Proving the ground-state spin of a seven-site cluster with 15 bonds as the repulsion varies

The seven sites have one orbital each, and the 15 bonds are 1–2–…–7, 1–4, 1–6, 2–5, 2–7, 3–5, 3–6, 3–7, 4–7 and 5–7. The Hamiltonian is H = −t Σ hᵢⱼ + U Σ nᵢ↑nᵢ↓ + V Σ (nᵢ − 1)(nⱼ − 1), where hᵢⱼ = Σσ (c†ᵢσ cⱼσ + h.c.) hops along a bond. Here t = 1 and V = 1.5 on the bonds, so energies are in units of t.

E(S) is the finite model's lowest energy with nine electrons and total spin S. Which spin is lowest at each point of 3 ≤ U ≤ 8?

Lower bounds are rounded down, intervals where the spin is proved are rounded inwards, and those that contain a crossing outwards. Percentages come from the printed intervals.

The one-electron levels are −4.412, −0.472, 0 (twice), 1 (twice) and 2.883, so nine free electrons leave an open shell, with one in the two orbitals at 1. Values on a grid prove nothing in between, but each E is a minimum of functions linear in U, and so is concave. It therefore lies above the chord through any two lower bounds, between their points, and below the straight line ⟨H(U)⟩ of any one trial state, whose slope is that state's number of doubly occupied sites. The lower bounds below come from verified Cholesky factorizations (the numbers of multiplets are 490 for S = 1/2 and 224 for S = 3/2; 0.3 s in all), and the lines from the lowest state at each point, rounded upwards.

U | E(1/2) ≥ | line above E(1/2) | E(3/2) ≥ | line above E(3/2) | other spins ≥
3 | −1.4310 | −10.0035 + 2.8576U | −0.5547 | −7.9707 + 2.4721U | 1.6720
5.8 | 6.0296 | −8.4127 + 2.4901U | 6.0485 | −6.2474 + 2.1201U | 7.2720
6 | 6.5255 | −8.2869 + 2.4688U | 6.4719 | −6.2125 + 2.1141U | 7.6720
8 | 10.7498 | −5.9722 + 2.0903U | 10.6536 | −5.9224 + 2.0721U | 11.6720

The lines above E(1/2) from U = 3 and 5.8 meet at U ≈ 4.3287, at a height of 2.3662. The nearest rival chord, under E(3/2), is at 2.5788 there and clears both ends too, so S = 1/2 on that whole interval. Between U = 5.8 and 6, the chord under E(3/2) minus the line −8.4127 + 2.4901U above E(1/2) goes from 0.01862 to −0.0560, which gives S = 1/2 from 5.8 up to 5.8499. Between U = 6 and 5.8, the chord under E(1/2) minus the line −6.2125 + 2.1141U above E(3/2) goes from 0.0534 to −0.01968, which gives S = 3/2 from 6 down to 5.8539. The points were chosen one at a time, each near the middle of a long stretch that was still open. Using every interval's chords and the lines from its two ends, they decide this much:

point added | proved | share of the range left open
3 and 8 | S = 1/2 on (3, 4.42); S = 3/2 on (7.74, 8) | 66%
6 | S = 1/2 on (3, 5.57); S = 3/2 on (5.91, 8) | 6.8%
5.8 | S = 1/2 on (3, 5.8499); S = 3/2 on (5.8539, 8) | 0.080%

The doublet and the quartet cross somewhere in 5.8499 ≤ U ≤ 5.8539. At U = 5.8 their lines' slopes are 2.4901 and 2.1201, so raising U favours the quartet.